The best order of 7 unequal ions on a ring

7 classical particles move on a circle of radius 1: 2 of kind A (charge q = 1), 1 of kind B (charge q = 2) and 4 of kind C (charge q = 3). A pair at chord distance r adds qq′/r. Find the order in the ground state, and enclose its energy E₀.

Bounds, including the cost of other orders, are rounded outwards (lower ones down, upper ones up), and the closest rival's energy down and its slack up. Percentages come from the printed bounds.

Clusters first. Each pair is best off diametrically opposite, which gives AA 1 × 0.5, AB 2 × 1, AC 8 × 1.5, BC 4 × 3, CC 6 × 4.5. So E₀ ≥ 53.5. The sum of a triple's three such pair energies has the minimum (certified as below) AAB 2.859 (×1), AAC 3.954 (×4), ABC 6.228 (×8), ACC 8.437 (×12), BCC 12.079 (×6), CCC 15.588 (×4). Each pair lies in 5 triples, and dividing the total by 5 gives E₀ ≥ 60.91. The 35 clusters of 4, divided by 10, give 66.81. The 21 clusters of 5, divided by 10, give 71.78.

In a fixed cyclic order a pair's angle θ stays between 0 and 2π, and with r = 2 sin(θ/2) its energy has a second derivative of at least (1/8)qq′. Under shifts δ with Σqδ = 0, the pairs' Taylor terms ½ × (1/8)qq′(δ − δ′)² add up to Σqδ², as Σq = 16. So trial angles with net torques G (per radian) bound their whole order by E ≥ E_trial − Σ (1/4)G²/q. Take ACBCACC at 0, 46, 101.9, 157.8, 203.9, 250, 313.9 degrees. For each later particle, a row gives the distance, the pair energy and the torque on that particle, each calculated from the angles.
A₁ | 0.781, 3.83896, 4.522 | 1.553, 1.28767, 0.5223 | 1.963, 1.5286, 0.1499 | 1.957, 0.51108, −0.0541 | 1.638, 1.83116, −0.6411 | 0.783, 3.83108, −4.5018
C₂ | 0.937, 6.40067, 6.0316 | 1.656, 5.43439, 1.8397 | 1.963, 1.52833, 0.1492 | 1.956, 4.60053, −0.4889 | 1.44, 6.25047, −3.0127
B₃ | 0.937, 6.40067, 6.0316 | 1.554, 1.28676, 0.521 | 1.923, 3.12012, 0.4459 | 1.923, 3.1209, −0.4475
C₄ | 0.783, 3.83108, 4.5018 | 1.441, 6.24522, 3.005 | 1.957, 4.59968, 0.4867
A₅ | 0.783, 3.83108, 4.5018 | 1.638, 1.83116, 0.6411
C₆ | 1.058, 8.50374, 6.8176
particle | G | slack
A₁ | 0.0028 | 1.96×10⁻⁶
C₂ | 0.0031 | 8.01×10⁻⁷
B₃ | 0.0029 | 1.05×10⁻⁶
C₄ | 0.0277 | 6.39×10⁻⁵
A₅ | −0.025 | 0.000156
C₆ | 0.0051 | 2.17×10⁻⁶
C₇ | −0.0166 | 2.30×10⁻⁵
The rows' pair energies sum to 12.82855 + 24.21439 + 13.92845 + 14.67598 + 5.66224 + 8.50374. The minimum for ACBCACC is therefore in [79.81310, 79.81336].

trial for ACBCACC | lower | upper | gap/E₀
equal spacing | 73.2 | 80.7 | 9.4%
equilibrium rounded to 5° | 79.45 | 79.88 | 0.54%
equilibrium rounded to 1° | 79.8121 | 79.8135 | 0.0018%
equilibrium rounded to 0.1° | 79.81310 | 79.81336 | 0.00033%
Measured from the final upper bound, the cluster bounds leave 33%, 24%, 16% and 10%.

The closest rival, ACACBCC, taken at 0, 45.9, 91.6, 137.5, 193.5, 249.8, 313.9, has the torques 0.0049, −0.0396, 0.0219, 0.0104, −0.0064, 0.0093, −0.0005, so it can't go below its energy less its slack, 79.81721 − 0.00028 = 79.81693. Certifying all 9 orders (up to rotation and reflection) at their equilibria, in interval arithmetic, took 0.02 s.
rank | order | spacings, each to the nearest degree | E, at least
1 | ACBCACC | 46, 56, 56, 46, 46, 64, 46 | 79.813327
2 | ACACBCC | 46, 46, 46, 56, 56, 64, 46 | 79.81718
3 | ABCCACC | 39, 56, 64, 46, 46, 64, 45 | 79.8644
4 | ABCACCC | 39, 55, 46, 46, 64, 64, 45 | 79.8716
5 | ABCCCAC | 39, 56, 64, 64, 46, 46, 45 | 79.8766
6 | AACCBCC | 30, 45, 64, 56, 56, 64, 45 | 79.925
7 | AACBCCC | 30, 45, 56, 56, 64, 64, 45 | 79.933
8 | ABACCCC | 38, 38, 45, 64, 65, 64, 45 | 79.947
9 | AABCCCC | 30, 38, 55, 64, 65, 64, 44 | 80.013
The first equilibrium's energy is at most 79.813328. So 79.813327 ≤ E₀ ≤ 79.813328, and the ground state is ACBCACC. Any inequivalent order costs at least 0.0038 more, about 0.0048% of E₀.